Ising model on the strained honeycomb lattice, with J₁, J₂, J₃, J₅ and h

The infinite strained honeycomb lattice has sites (0,0), (0,2), repeated with periods (1,3) and (−1,3), with metric R² = 4x² + y². Each site has a spin σ = ±1, and H = Σ J σᵢσⱼ − Σ h σᵢ, counting each pair once, with couplings labelled by symmetry class.

class | R² | example | pairs per site
1 | 4 | (0,0) to (0,2) | 1/2
2 | 5 | (1,−1) to (0,0) | 1
3 | 13 | (0,0) to (1,3) | 2
5 | 20 | (0,0) to (2,2) | 1

Bound the ground-state energy per site, E₀, for (J₁, J₂, J₃, J₅, h) = (−6, 2, 1, 1, 5), (8, 8, 2, −1, 26), (4, 2, 2, −1, 1), (3, 1, 1, 1, 2), (6, 2, 1, −3, 1) and (8, 7, 1, −1, 10).

With spatial averages M = ⟨σ⟩ and C = ⟨σᵢσⱼ⟩, the energy per site is E = (1/2)J₁C₁ + J₂C₂ + 2J₃C₃ + J₅C₅ − hM. An inequality that holds in every state of a small cluster can be averaged over all the cluster's symmetry images. That makes it a linear constraint on these moments in any configuration, periodic or not. Below, a, b, c, … are the values on a cluster's sites, in order, and brackets give the classes of their pairs. Each step adds a constraint that the last optimum violates, and minimizes E again. The steps were picked from a wider search, with the final certificate known.

For (−6, 2, 1, 1, 5), E = −5M − 3C₁ + 2C₂ + 2C₃ + C₅. Term by term, E ≥ −13 at the moments (M, C₁, C₂, C₃, C₅) = (1, 1, −1, −1, −1).
On the pair a (0,0), b (1,3) [in class 3], L₁ = ⟨(1−a)(1−b)⟩ = 1 − 2M + C₃ ≥ 0. It was −2 at the last optimum; now linear programming gives E ≥ −9 at (1, 1, −1, 1, −1).
On (0,0), (2,2) [in class 5], L₂ = ⟨(1−a)(1−b)⟩ = 1 − 2M + C₅ ≥ 0. It was −2; now E ≥ −8 at (0, 1, −1, −1, −1).
On the triangle a (1,−1), b (0,0), c (2,2) [ab in class 2; ac in 3; bc in 5], ⟨(a+b+c)²⟩ = 3 + 2C₂ + 2C₃ + 2C₅ ≥ 1, as the sum is odd, so L₃ = 1 + C₂ + C₃ + C₅ ≥ 0. It was −2; now E ≥ −15/2 at (1/2, 1, −1, 0, 0).
On (1,−1), (0,0) [in class 2], L₄ = ⟨(1−a)(1−b)⟩ = 1 − 2M + C₂ ≥ 0. It was −1; now E ≥ −19/3 at (1/3, 1, −1/3, −1/3, −1/3).
The certificate is E + 19/3 = (7/6)L₁ + (1/6)L₂ + (5/6)L₃ + (7/6)L₄ + 3(1 − C₁), in which no term is negative. From above, a search of periodic cells suggests σ = −1 only where x ≡ 0 mod 3 (6-site cell). Per cell 0 of 3, 4 of 6, 8 of 12 and 4 of 6 pairs are antiparallel, which matches the optimum, so E₀ = −19/3.
Relative to the ordering energy (a uniformly random configuration’s energy minus this one’s), 19/3, the gap went 105%, 42%, 26%, 18%, 0, and dropping one constraint reopens it to 18% (L₁), 2.6% (L₂), 26% (L₃) or 18% (L₄). For general couplings the multipliers are (8J₃ + h − 2J₂ − 2J₅)/6 on L₁, (4J₅ + h − 2J₂ − 4J₃)/6 on L₂, (2J₂ + 4J₃ + 2J₅ − h)/6 on L₃, (4J₂ − 4J₃ − 2J₅ + h)/6 on L₄ and −J₁/2 on (1 − C₁). Varying h alone, the proof holds for 4 ≤ h ≤ 10. Below 4 the structure is beaten by σ = −1 only where x ≡ 0 mod 2 (4-site cell), with moments (0, 1, −1, −1, 1). Above 10 it is beaten by σ = +1 everywhere, with moments (1, 1, 1, 1, 1).

For (8, 8, 2, −1, 26), E = −26M + 4C₁ + 8C₂ + 4C₃ − C₅. With L₁ to L₄, E ≥ −19 at (1, −1, 1, 1, 1).
On (0,0), (0,2) [in class 1], L₅ = ⟨(1−a)(1−b)⟩ = 1 − 2M + C₁ ≥ 0. It was −2; now E ≥ −17 at (0, −1, −1, −1, 1).
On (1,−1), (0,0), (0,2) [bc in 1; ab in 2; ac in 3], (a+b+c)² ≥ 1 gives L₆ = 1 + C₁ + C₂ + C₃ ≥ 0. It was −2; now E ≥ −15 at (1/3, −1/3, −1/3, −1/3, 1).
On a (1,−3), b (1,−1), c (0,0), d (2,0), e (0,2), add these lines, whose means follow the arrows:
  −(a + b + c + d) → −4M
  ab + ce → 2C₁
  bc + bd → 2C₂
  ac + ad → 2C₃
  −de → −C₅
Over 2⁵ states the least sum is −3, so L₇ = 3 − 4M + 2C₁ + 2C₂ + 2C₃ − C₅ ≥ 0. It was −4/3; now E ≥ −14 at (1/2, 0, 0, 0, 1).
The certificate is E + 14 = (5/2)L₁ + (13/2)L₄ + (5/2)L₅ + (3/4)L₇ + (1/4)(1 − C₅). Take σ = −1 only at (0,0), (2,2), with periods (2,6), (−2,6) (8-site cell). Per cell 2 of 4, 4 of 8, 8 of 16 and 0 of 8 pairs are antiparallel, which matches the optimum, so E₀ = −14.
Relative to the ordering energy, 14, the gap went 36%, 21%, 7.1%, 0, and dropping one constraint reopens it to 36% (L₁), 93% (L₄), 36% (L₅) or 7.1% (L₇). As C₂ = −(1/2)L₁ + (1/2)L₄ − (1/2)L₅ + (1/4)L₇ − (1/4)(1 − C₅), any configuration within ε of E₀ has −ε ≤ C₂ ≤ (1/3)ε.

For (4, 2, 2, −1, 1), E = −M + 2C₁ + 2C₂ + 4C₃ − C₅. With L₁ to L₇, E ≥ −5 at (0, −1, 1, −1, 1).
The certificate is E + 5 = (3/2)L₆ + (1/4)L₇ + 2(1 + C₃) + (3/4)(1 − C₅). Take σ = −1 only where x ≡ 0 mod 2 (4-site cell). Per cell 0 of 2, 4 of 4, 8 of 8 and 0 of 4 pairs are antiparallel, and the moments are (0, 1, −1, −1, 1), so E₀ = −5.
Relative to the ordering energy, 5, dropping one constraint reopens the gap to 60% (L₆). Dropping just L₇ costs nothing. The simpler choice of σ = −1 only where y ≡ 0 mod 3 (2-site cell) has moments (0, −1, −1, 1, −1), so the certificate's nonzero terms are L₇ = 2, 1 + C₃ = 2 and 1 − C₅ = 2, and it lies (1/4)·2 + 2·2 + (3/4)·2 = 6 above the lower bound.

For (3, 1, 1, 1, 2), E = −2M + (3/2)C₁ + C₂ + 2C₃ + C₅. With L₁ to L₇, E ≥ −7/2 at (0, −1, 1, −1, −1).
The certificate is E + 7/2 = L₁ + L₃ + (3/2)(1 + C₁). Take σ = −1 only where y ≡ 0, 5 mod 6 (4-site cell). Per cell 2 of 2, 0 of 4, 8 of 8 and 4 of 4 pairs are antiparallel, which matches the optimum, so E₀ = −7/2.
For general couplings the multipliers are 2J₃ − J₂ on L₁, J₅ on L₃, (2J₂ − 4J₃ + h)/2 on L₅, J₂ − J₅ on L₆ and (J₁ − 4J₂ + 4J₃ + 2J₅ − h)/2 on (1 + C₁). Varying h alone, the proof holds for 2 ≤ h ≤ 5. Above 5 the structure is beaten by σ = −1 only where y ≡ 0, 5 mod 9 (6-site cell), with moments (1/3, −1/3, −1/3, −1/3, −1/3).

For (6, 2, 1, −3, 1), E = −M + 3C₁ + 2C₂ + 2C₃ − 3C₅. With L₁ to L₇, E ≥ −6 at (0, −1, −1, 1, 1).
The certificate is E + 6 = (3/2)L₆ + (1/4)L₇ + (1 + C₁) + (11/4)(1 − C₅). Take σ = −1 only where x + y ≡ 0 mod 4 (4-site cell). Per cell 2 of 2, 2 of 4, 4 of 8 and 0 of 4 pairs are antiparallel, and the moments are (0, −1, 0, 0, 1), so E₀ = −6.
Relative to the ordering energy, 6, dropping one constraint reopens the gap to 50% (L₆). Dropping just L₇ costs nothing. The simpler choice of σ = −1 only where y ≡ 0 mod 3 (2-site cell) has moments (0, −1, −1, 1, −1), so the certificate's nonzero terms are L₇ = 2 and 1 − C₅ = 2, and it lies (1/4)·2 + (11/4)·2 = 6 above the lower bound.

For (8, 7, 1, −1, 10), E = −10M + 4C₁ + 7C₂ + 2C₃ − C₅. With L₁ to L₇, E ≥ −10 at (0, −1, −1, 1, 1).
On the sites of L₃, (a+b−c)² ≥ 1 gives L₈ = 1 + C₂ − C₃ − C₅ ≥ 0. It was −2; now E ≥ −42/5 at (1/5, −3/5, −3/5, 1/5, 1/5).
On a (0,−4), b (2,−4), c (1,−3), d (1,−1), e (0,0), f (2,0), g (0,2), k (2,2), l (1,3), add:
  −(e + f + g + k) − 2(a + b + d) − 4c → −14M
  4cd + eg + fk → 6C₁
  2(ac + bc + de + df) + gl + kl → 10C₂
  2(ce + cf) + ad + bd − (dg + dk + el + fl) → 2C₃
  −2(ek + fg) → −4C₅
  ab − gk → 0, in a further class 4, with R² = 16
  ae + bf − 2dl → 0, in a further class 4′, with R² = 16
  ag + bk − 2cl → 0, in a further class 8, with R² = 36
Over 2⁹ states the least sum is −12, so L₉ = 6 − 7M + 3C₁ + 5C₂ + C₃ − 2C₅ ≥ 0. It was −2/5; now E ≥ −58/7 at (1/7, −5/7, −5/7, 3/7, −1/7).
The certificate is E + 58/7 = 3L₄ + L₅ + (15/7)L₆ + (3/7)L₈ + (2/7)L₉. Take σ = −1 only at (0,−10), (2,−10), (−3,−7), (−1,−7), (1,−7), (3,−7), (−3,−3), (−1,−3), (1,−3), (3,−3), (5,−3), (−2,0), (0,0), (2,0), (6,0), (4,2), (−3,3), (−1,3), (1,3), (3,5), (5,5), (−2,6), (0,6), (2,8), (4,8), (6,8), (−1,9), (1,11), (3,11), (0,14), with periods (10,0), (5,21) (70-site cell). Per cell 30 of 35, 60 of 70, 40 of 140 and 44 of 70 pairs are antiparallel, and the moments are (1/7, −5/7, −5/7, 3/7, −9/35), so −58/7 ≤ E₀ ≤ −286/35. The gap, (3/7)·(4/35) + (2/7)·(8/35) = 4/35, comes from L₈ = 4/35 and L₉ = 8/35. The search did not close it.
Relative to the ordering energy, 286/35, the gap went 22%, 2.8%, 1.4%, and dropping one constraint widens it to 12% (L₄), 6.1% (L₅), 10% (L₆), 4.0% (L₈) or 2.8% (L₉). The simpler choice of σ = −1 only at (−1,−7), (1,−7), (3,−7), (−1,−3), (1,−3), (3,−3), (5,−3), (−2,0), (0,0), (2,0), (4,2), (−1,3), (1,3), (3,5), (5,5), (0,6), (−2,8), (2,8), (4,8), (1,11), with periods (8,0), (4,18) (48-site cell) has moments (1/6, −2/3, −2/3, 1/3, −1/6), so the certificate's nonzero terms are L₈ = 1/6 and L₉ = 1/6, and it lies (3/7)·(1/6) + (2/7)·(1/6) = 5/42 above the lower bound.

The searches whose results were kept took 1 s.